Ising model on the pyrochlore lattice, with J₁, J₂, J₃ and Y

The infinite pyrochlore lattice has sites (0,0,0), (1,1,0), (1,0,1), (0,1,1), repeated with periods (2,2,0), (2,0,2) and (0,2,2), with metric R² = x² + y² + z². Each site has a spin σ = ±1, and H = Σ J σᵢσⱼ + Σ Y σᵢσⱼσₖσₗ, counting each pair once, with couplings labelled by symmetry class. Y acts on every image of the tetrahedron (−1,−1,0), (0,0,0), (1,0,1), (0,1,1) (6 per site).

class | R² | example | pairs per site
1 | 2 | (0,0,0) to (1,1,0) | 3
2 | 6 | (0,0,0) to (2,−1,1) | 6
3 | 8 | (0,0,0) to (−2,2,0), no site at its midpoint | 3

Bound the ground-state energy per site, E₀, for (J₁, J₂, J₃, Y) = (−3, 1, 1, 1), (3, −1, 1, −1), (4, 3, −1, 1), (10, −7, −2, 3) and (8, 6, 3, 2).

With spatial averages C = ⟨σᵢσⱼ⟩ and U = ⟨σᵢσⱼσₖσₗ⟩, the energy per site is E = 3J₁C₁ + 6J₂C₂ + 3J₃C₃ + 6YU. An inequality that holds in every state of a small cluster can be averaged over all the cluster's symmetry images. That makes it a linear constraint on these moments in any configuration, periodic or not. Below, a, b, c, … are the values on a cluster's sites, in order, and brackets give the classes of their pairs. Each step adds a constraint that the last optimum violates, and minimizes E again. The steps were picked from a wider search, with the final certificate known.

For (−3, 1, 1, 1), E = −9C₁ + 6C₂ + 3C₃ + 6U. Term by term, E ≥ −24 at the moments (C₁, C₂, C₃, U) = (1, −1, −1, −1).
On the triangle a (−1,−1,0), b (0,0,0), c (1,0,1) [ab, bc in class 1; ac in 2], ⟨(a−b+c)²⟩ = 3 − 4C₁ + 2C₂ ≥ 1, as the sum is odd, so L₁ = 1 − 2C₁ + C₂ ≥ 0. It was −2 at the last optimum; now linear programming gives E ≥ −15 at (0, −1, −1, −1).
On the equilateral triangle a (0,0,0), b (−2,2,0), c (−2,0,2) [all pairs in class 3], (a+b+c)² ≥ 1 gives L₂ = 1 + 3C₃ ≥ 0. It was −2; now E ≥ −13 at (0, −1, −1/3, −1).
On (2,2,0), (1,0,1), (3,1,2) [all pairs in class 2], (a+b+c)² ≥ 1 gives L₃ = 1 + 3C₂ ≥ 0. It was −2; now E ≥ −12 at (1/3, −1/3, −1/3, −1).
On the tetrahedron a (−1,−1,0), b (0,0,0), c (1,0,1), d (0,1,1), add these lines, whose means follow the arrows:
  −(ab + cd) → −2C₁
  abcd → U
Over 2⁴ states the least sum is −1, so L₄ = 1 − 2C₁ + U ≥ 0. It was −2/3; now E ≥ −9 at (0, −1/3, −1/3, −1).
On the tetrahedron a (−1,−1,0), b (0,0,0), c (1,0,1), d (0,1,1) [ab, bc, bd, cd in 1; ac, ad in 2; abcd in U], ⟨(1−a)(1−b)(1−c)(1−d) + (1+a)(1+b)(1+c)(1+d)⟩ = 2 + 8C₁ + 4C₂ + 2U, so L₅ = 1 + 4C₁ + 2C₂ + U ≥ 0. It was −2/3; now E ≥ −26/3 at (1/9, −1/3, −1/3, −7/9).
On a (1,1,0), b (2,2,0), c (1,0,1), d (0,1,1), e (2,0,2), add:
  be → C₃
  abcd + acde → 2U
Over 2⁵ states the least sum is −1, so L₆ = 1 + C₃ + 2U ≥ 0. It was −8/9; now E ≥ −8 at (1/3, −1/3, −1/3, −1/3).
The certificate is E + 8 = (9/2)L₁ + (1/2)L₃ + 3L₆, in which no term is negative. From above, a search of periodic cells suggests σ = −1 only where y ≡ 0, 1 mod 4 (8-site cell). Per cell 8 of 24, 32 of 48 and 16 of 24 pairs are antiparallel, which matches the optimum, so E₀ = −8.
Relative to the ordering energy (a uniformly random configuration’s energy minus this one’s), 8, the gap went 200%, 88%, 63%, 50%, 13%, 8.3%, 0, and dropping one constraint reopens it to 6.3% (L₃) or 8.3% (L₆). Dropping just L₁ costs nothing. The simpler choice of σ = +1 only where x − y + z ≡ 2 mod 4 (4-site cell) has moments (0, 0, 1, −1), so the certificate's nonzero terms are L₁ = 1 and L₃ = 1, and it lies (9/2)·1 + (1/2)·1 = 5 above the lower bound.

For (3, −1, 1, −1), E = 9C₁ − 6C₂ + 3C₃ − 6U. With L₁ to L₆, E ≥ −22 at (−1, 1, −1/3, 1).
On (0,0,0), (1,1,0), (1,0,1) [all pairs in class 1], (a+b+c)² ≥ 1 gives L₇ = 1 + 3C₁ ≥ 0. It was −2; now E ≥ −16 at (−1/3, 1, −1/3, 1).
On (0,0,0), (1,1,0), (2,−1,1) [ab in 1; ac, bc in 2], (a+b−c)² ≥ 1 gives L₈ = 1 + C₁ − 2C₂ ≥ 0. It was −4/3; now E ≥ −12 at (−1/3, 1/3, −1/3, 1).
On the sites of L₅, ⟨(1−a)(1+b)(1+c)(1+d) + (1+a)(1−b)(1−c)(1−d)⟩ = 2 + 4C₁ − 4C₂ − 2U, so L₉ = 1 + 2C₁ − 2C₂ − U ≥ 0. It was −4/3; now E ≥ −8 at (−1/3, −1/3, −1/3, 1).
On a (1,1,0), b (2,2,0), c (1,0,1), d (2,0,2), e (0,2,2) [ab, ac, cd in 1; ad, ae, bc, ce in 2; bd, be, de in 3], ⟨(a+b+c+d+e)²⟩ = 5 + 6C₁ + 8C₂ + 6C₃ ≥ 1, so L₁₀ = 2 + 3C₁ + 4C₂ + 3C₃ ≥ 0. It was −4/3; now E ≥ −52/7 at (−1/7, −1/7, −1/3, 1).
On the sites of L₆, add:
  be → C₃
  −(abcd + acde) → −2U
Over 2⁵ states the least sum is −1, so L₁₁ = 1 + C₃ − 2U ≥ 0. It was −4/3; now E ≥ −6 at (−1/3, 0, −1/3, 1/3).
The certificate is E + 6 = (3/14)L₂ + (27/7)L₉ + (3/7)L₁₀ + (15/14)L₁₁. Take σ = −1 only at (0,0,0), (2,2,0), (1,5,0), (0,1,1), (3,2,1), (1,4,1), (1,3,2), (0,3,3), with periods (2,0,2), (2,4,−2), (−2,4,2) (16-site cell). Per cell 32 of 48, 48 of 96 and 32 of 48 pairs are antiparallel, which matches the optimum, so E₀ = −6.
Relative to the ordering energy, 6, the gap went 267%, 167%, 100%, 33%, 24%, 0, and dropping one constraint reopens it to 7.1% (L₂), 33% (L₉) or 24% (L₁₁). Dropping just L₁₀ costs nothing. For general couplings the multipliers are (14J₃ + 14Y − 4J₁ − 15J₂)/14 on L₂, (6J₁ − 9J₂)/7 on L₉, (3J₁ + 6J₂)/7 on L₁₀ and (9J₂ − 6J₁ − 42Y)/14 on L₁₁. Varying J₃ alone, the proof holds for J₃ ≥ 11/14.

For (4, 3, −1, 1), E = 12C₁ + 18C₂ − 3C₃ + 6U. With L₁ to L₁₁, E ≥ −37/3 at (1/9, −1/3, 1, −7/9).
On (2,−2,0), (0,0,0), (1,0,1) [bc in 1; ac in 2; ab in 3], (a−b+c)² ≥ 1 gives L₁₂ = 1 − C₁ + C₂ − C₃ ≥ 0. It was −4/9; now E ≥ −11 at (1/9, −1/3, 5/9, −7/9).
On a (1,1,0), b (2,2,0), c (1,0,1), d (3,2,1), e (2,0,2) [ab, ac, bd, ce in 1; ad, ae, bc, de in 2; be, cd in 3], ⟨(a−b−c+d+e)²⟩ = 5 − 8C₁ + 8C₂ − 4C₃ ≥ 1, so L₁₃ = 1 − 2C₁ + 2C₂ − C₃ ≥ 0. It was −4/9; now E ≥ −47/5 at (1/15, −1/3, 1/5, −3/5).
On a (3,0,−1), b (2,1,−1), c (0,0,0), d (1,1,0), e (2,2,0), f (2,−1,1), g (1,0,1), add:
  bd + dg − (ab + fg) → 0, in class 1
  2af + ad + ae + bc + cf + df + eg → 8C₂
  abde + bcdg + bdeg + cdfg → 4U
Over 2⁷ states the least sum is −4, so L₁₄ = 1 + 2C₂ + U ≥ 0. It was −4/15; now E ≥ −9 at (0, −1/3, 1/3, −1/3).
The certificate is E + 9 = (9/2)L₅ + 3L₁₃ + (3/2)L₁₄. Take σ = +1 only where x − y + z ≡ 2 mod 4 (4-site cell). Per cell 6 of 12, 12 of 24 and 0 of 12 pairs are antiparallel, and the moments are (0, 0, 1, −1), so E₀ = −9.
Relative to the ordering energy, 9, the gap went 37%, 22%, 4.4%, 0, and dropping one constraint reopens it to 67% (L₅), 11% (L₁₃) or 4.4% (L₁₄).

For (10, −7, −2, 3), E = 30C₁ − 42C₂ − 6C₃ + 18U. With L₁ to L₁₄, E ≥ −234/5 at (−1/5, 2/5, 1, −1).
On the sites of L₁₂, (b+c−a)² ≥ 1 gives L₁₅ = 1 + C₁ − C₂ − C₃ ≥ 0. It was −3/5; now E ≥ −720/19 at (−5/19, 7/19, 7/19, −13/19).
On the sites of L₅, ⟨(1−a)(1−b)(1+c)(1+d) + (1+a)(1+b)(1−c)(1−d)⟩ = 2 − 4C₂ + 2U, so L₁₆ = 1 − 2C₂ + U ≥ 0. It was −8/19; now E ≥ −32 at (−1/3, 1/3, 1/3, −1/3).
On a (0,−1,−1), b (3,0,−1), c (3,−1,0), d (0,0,0), e (1,1,0), f (1,0,1) [ad, bc, de, df, ef in 1; ae, af, be, cf in 2; bf, ce in 3; ab, ac, bd, cd in a further class 4, with R² = 10], ⟨(d+e+2f−a−b−c)²⟩ = 9 + 10C₁ − 12C₂ − 6C₃ ≥ 1, so L₁₇ = 4 + 5C₁ − 6C₂ − 3C₃ ≥ 0. It was −2/3; now E ≥ −92/3 at (−1/3, 1/3, 1/9, −1/3).
On a (2,1,−1), b (0,0,0), c (2,2,0), d (1,0,1), e (0,1,1) [ac, bd, be, de in 1; ab, ad, cd, ce in 2; ae, bc in a further class 3′, with R² = 8], ⟨(b+d+e−a−c)²⟩ = 5 + 8C₁ − 8C₂ − 4C₃′ ≥ 1, so 1 + 2C₁ − 2C₂ − C₃′ ≥ 0. On a (4,0,0), b (1,1,0), c (1,0,1), d (3,2,1), e (3,1,2) [bc, de in 1; ad, ae, bd, ce in 2; be, cd in 3; ab, ac in 4], ⟨(a+b+c−d−e)²⟩ = 5 + 4C₁ − 8C₂ − 4C₃ + 4C₄ ≥ 1, so 1 + C₁ − 2C₂ − C₃ + C₄ ≥ 0. On a (3,0,−1), b (3,−1,0), c (0,0,0), d (1,1,0), e (2,2,0), f (1,0,1), g (2,0,2) [ab, cd, cf, de, df, fg in 1; ad, ae, bf, bg, dg, ef in 2; af, bd, eg in 3; ce, cg in 3′; ac, ag, bc, be in 4], ⟨(c+d+e+f+g−a−b)²⟩ = 7 + 12C₁ − 4C₂ − 2C₃ + 4C₃′ − 8C₄ ≥ 1, so 3 + 6C₁ − 2C₂ − C₃ + 2C₃′ − 4C₄ ≥ 0. Adding these three with weights 2, 4 and 1 cancels C₃′ and C₄ and leaves L₁₈ = 9 + 14C₁ − 14C₂ − 5C₃ ≥ 0. It was −8/9; now E ≥ −148/5 at (−1/3, 1/3, −1/15, −1/3).
The certificate is E + 148/5 = (31/10)L₅ + (2/5)L₉ + (153/10)L₁₆ + (6/5)L₁₈. Take σ = −1 only where 2x + y ≡ 0, 1 mod 4 (8-site cell). Per cell 16 of 24, 16 of 48 and 16 of 24 pairs are antiparallel, and the moments are (−1/3, 1/3, −1/3, −1/3), so −148/5 ≤ E₀ ≤ −28. The gap, (6/5)·(4/3) = 8/5, comes from L₁₈ = 4/3. The search did not close it.
Relative to the ordering energy, 28, the gap went 67%, 35%, 14%, 9.5%, 5.7%, and dropping one constraint widens it to 14% (L₅), 26% (L₁₆) or 9.5% (L₁₈). Dropping just L₉ costs nothing. The simpler choice of σ = +1 only where x − y + z ≡ 2 mod 4 (4-site cell) has moments (0, 0, 1, −1), so the certificate's nonzero terms are L₉ = 2 and L₁₈ = 4, and it lies (2/5)·2 + (6/5)·4 = 28/5 above the lower bound.

For (8, 6, 3, 2), E = 24C₁ + 36C₂ + 9C₃ + 12U. With L₁ to L₁₈, E ≥ −18 at (0, −1/3, −2/9, −1/3).
On a (1,1,0), b (2,2,0), c (1,0,1), d (0,1,1), e (2,0,2), f (0,2,2), add:
  ab + ac + ad + cd + ce + df → 6C₁
  ae + af + bc + bd + cf + de → 6C₂
  2(be + bf + ef) → 6C₃
  abcd + acde + acdf → 3U
Over 2⁶ states the least sum is −3, so L₁₉ = 1 + 2C₁ + 2C₂ + 2C₃ + U ≥ 0. It was −4/9; now E ≥ −16 at (0, −1/3, 0, −1/3).
On a (3,0,−1), b (2,1,−1), c (3,−1,0), d (4,0,0), e (1,1,0), f (2,2,0), g (2,−1,1), k (1,0,1), l (0,1,1), m (4,1,1), o (3,2,1), p (2,3,1), r (2,0,2), s (3,1,2), t (0,2,2), u (1,3,2), v (2,1,3), w (1,2,3), add:
  3(ef + ek + fo + kr + os + rs) + be + bf + el + fp + gk + gr + kl + mo + ms + op + rv + sv → 30C₁
  2(bk + bo + eg + eo + ep + er + fk + fl + fm + fs + gs + ks + kv + lr + mr + or + ov + ps) + ae + af + ag + am + bc + bd + ck + cm + cr + dg + do + ds + et + fu + kt + lu + lw + ou + pt + pw + rw + sw + tv + uv → 60C₂
  2(es + fr + ko) + bg + bm + gm + lp + lv + pv → 12C₃
  2(befk + befo + efkl + efop + egkr + eklr + fmos + fops + gkrs + krsv + mors + orsv) → 24U
Over 2¹⁸ states the least sum is −26, so L₂₀ = 13 + 15C₁ + 30C₂ + 6C₃ + 12U ≥ 0. It was −1; now E ≥ −139/9 at (−1/27, −1/3, −1/27, −5/27).
The certificate is E + 139/9 = (26/9)L₃ + (5/2)L₅ + (17/6)L₁₉ + (5/9)L₂₀. Take σ = +1 only at (1,3,−2), (0,0,0), (1,1,0), (3,3,0), (0,4,0), (1,0,1), (0,1,1), (2,3,1), (1,4,1), (1,−2,3), (3,0,3), (2,1,3), (0,3,3), (0,0,4), (1,1,4), (0,4,4), with periods (4,0,0), (2,6,0), (2,0,6) (36-site cell). Per cell 56 of 108, 144 of 216 and 56 of 108 pairs are antiparallel, which matches the optimum, so E₀ = −139/9.
Relative to the ordering energy, 139/9, the gap went 17%, 3.6%, 0, and dropping one constraint reopens it to 5.8% (L₃), 14% (L₅), 3.8% (L₁₉) or 3.6% (L₂₀). As U = −5/27 − (26/27)L₃ − (1/3)L₅ − (4/9)L₁₉ + (4/27)L₂₀, any configuration within ε of E₀ has −5/27 − (1/3)ε ≤ U ≤ −5/27 + (4/15)ε.

The searches whose results were kept took 3 s.